Magnetization steps of spins 1/2 on a ring of 5 linked triangles

All 15 sites have spin s = 1/2. H = Σ J Sᵢ·Sⱼ over 20 bonds:
J = 1 on the path 1–2–…–15, 1–3, 1–15, 4–6, 7–9, 10–12, 13–15
Bound the lowest energy E(S) of each total spin. With M the total Sᶻ, which M are provably the ground state's in H − hM?

Bounds on E(S) are rounded outwards (lower ones down, upper ones up). Gaps, steps and percentages come from the printed numbers.

The polarized state has E(15/2) = 20×0.25 = 5. A magnon Σ uᵢS⁻ᵢ lowers this by ε if εuᵢ = Σⱼ J sⱼ(uᵢ − uⱼ). Here Σⱼ J sⱼ is 1.5 on {1,3,4,6,7,9,10,12,13,15} and 1 on {2,5,8,11,14}, which leads to ε(ε − 3/2)⁵(ε − 5/2)(ε⁴ − 5ε³ + (15/2)ε² − (25/8)ε + 5/16)² = 0. The largest ε is 2.5. Magnons are bosons whose hard cores and SᶻSᶻ repulsion (J > 0) only raise the energy, so E(15/2 − k) ≥ 5 − 2.5k, and ε is the saturation field. A mode with this ε has u = 1 on {1,4,7,10,13} and −1 on {3,6,9,12,15}, and 0 elsewhere.

For S = 7/2, split H − 2.5M into solvable pieces, whose minima add up to a lower bound. S(A) sums the spins on the sites A, and a ⊗ b → c gives the sizes of two spins and of their sum. M′ is a piece's own M:
  S₁·S₁₅ − M′ is least at 1/2 ⊗ 1/2 → 0: −0.75 − 1×0 = −0.75; likewise S₃·S₄, S₆·S₇, S₉·S₁₀ and S₁₂·S₁₃
  0.5 S(1,2,3)² − 1.5M′ is least at spin 1/2: 0.5×0.75 − 1.5×(1/2) = −0.375; likewise S(4,5,6)², S(7,8,9)², S(10,11,12)² and S(13,14,15)²
The pieces' fields total 1.5 + 1 = 2.5 on 1, 3, 4, 6, 7, 9, 10, 12, 13, 15; 1.5 on 2, 5, 8, 11, 14. The field missing on single spins costs at most 5×1×(1/2) = 2.5. Subtract the squares' s(s+1) terms, 5.625. The sum is −5×0.75 − 5×0.375 − 2.5 − 5.625 = −13.75, so at M = S, E(S) ≥ −13.75 + 2.5S.

A moment bound minimizes ⟨H⟩ requiring only ⟨O†O⟩ ≥ 0 for spin polynomials O of a given degree (at degree 3, scalars and vectors on connected sites), and that S² acts as S(S+1) in the moments used. From degree 2 it also uses two facts about a sector's lowest state: ⟨[H, Sᵢ·Sⱼ×Sₖ]⟩ = 0, and ⟨[O, [H, O]]⟩ ≥ 0 for O = Σ c Sᵢ·Sⱼ. At S = 7/2 the sizes are 14 (<0.1 s), 455 (1 s) and 768 (2 s) moments. Certified bounds on E(S), with the pieces retuned for each S:
S | multiplets | magnons ≥ | pieces ≥ | degree 1 ≥ | degree 2 ≥ | degree 3 ≥ | trial ≤
13/2 | 14 | 2.500 | 2.500 | −3.797 | 2.480 | 2.499 | 2.500
11/2 | 90 | 0.000 | 0.000 | −5.529 | −0.010 | 0.079 | 0.103
9/2 | 350 | −2.500 | −2.500 | −6.859 | −2.235 | −2.096 | −2.050
7/2 | 910 | −5.000 | −5.000 | −7.801 | −3.974 | −3.867 | −3.797
5/2 | 1638 | −7.500 | −7.500 | −8.501 | −5.215 | −5.124 | −5.073
3/2 | 2002 | −10.000 | −7.500 | −9.001 | −5.840 | −5.739 | −5.671
1/2 | 1430 | −12.500 | −7.500 | −9.301 | −6.086 | −6.033 | −5.999

Relative to the spectrum's width, about 5 + 5.999 = 10.999, the worst gaps to the trial energies are 59% for magnons (at S = 1/2), 22% for pieces (at S = 5/2), 57% for degree 1 (at S = 13/2), 1.7% for degree 2 (at S = 9/2) and 0.64% for degree 3 (at S = 7/2).

M = S is lowest wherever its trial energy − hS is below the lower bound − hS′ of every other spin S′. That proves these steps below saturation:
  M = 1/2 between h = 0 and −5.739 + 5.999 = 0.26
  M = 3/2 between h = −5.671 + 6.033 = 0.362 and −5.124 + 5.671 = 0.547
  M = 5/2 between h = −5.073 + 5.739 = 0.666 and −3.867 + 5.073 = 1.206
  M = 7/2 between h = −3.797 + 5.124 = 1.327 and −2.096 + 3.797 = 1.701
  M = 9/2 between h = −2.05 + 3.867 = 1.817 and 0.079 + 2.05 = 2.129
  M = 11/2 between h = 0.103 + 2.096 = 2.199 and 2.5 − 0.103 = 2.397
  M = 13/2 between h = 2.5 − 0.079 = 2.421 and 5 − 2.5 = 2.5
The widest of these, at 1/3 of the full M, spans 22% of the saturation field.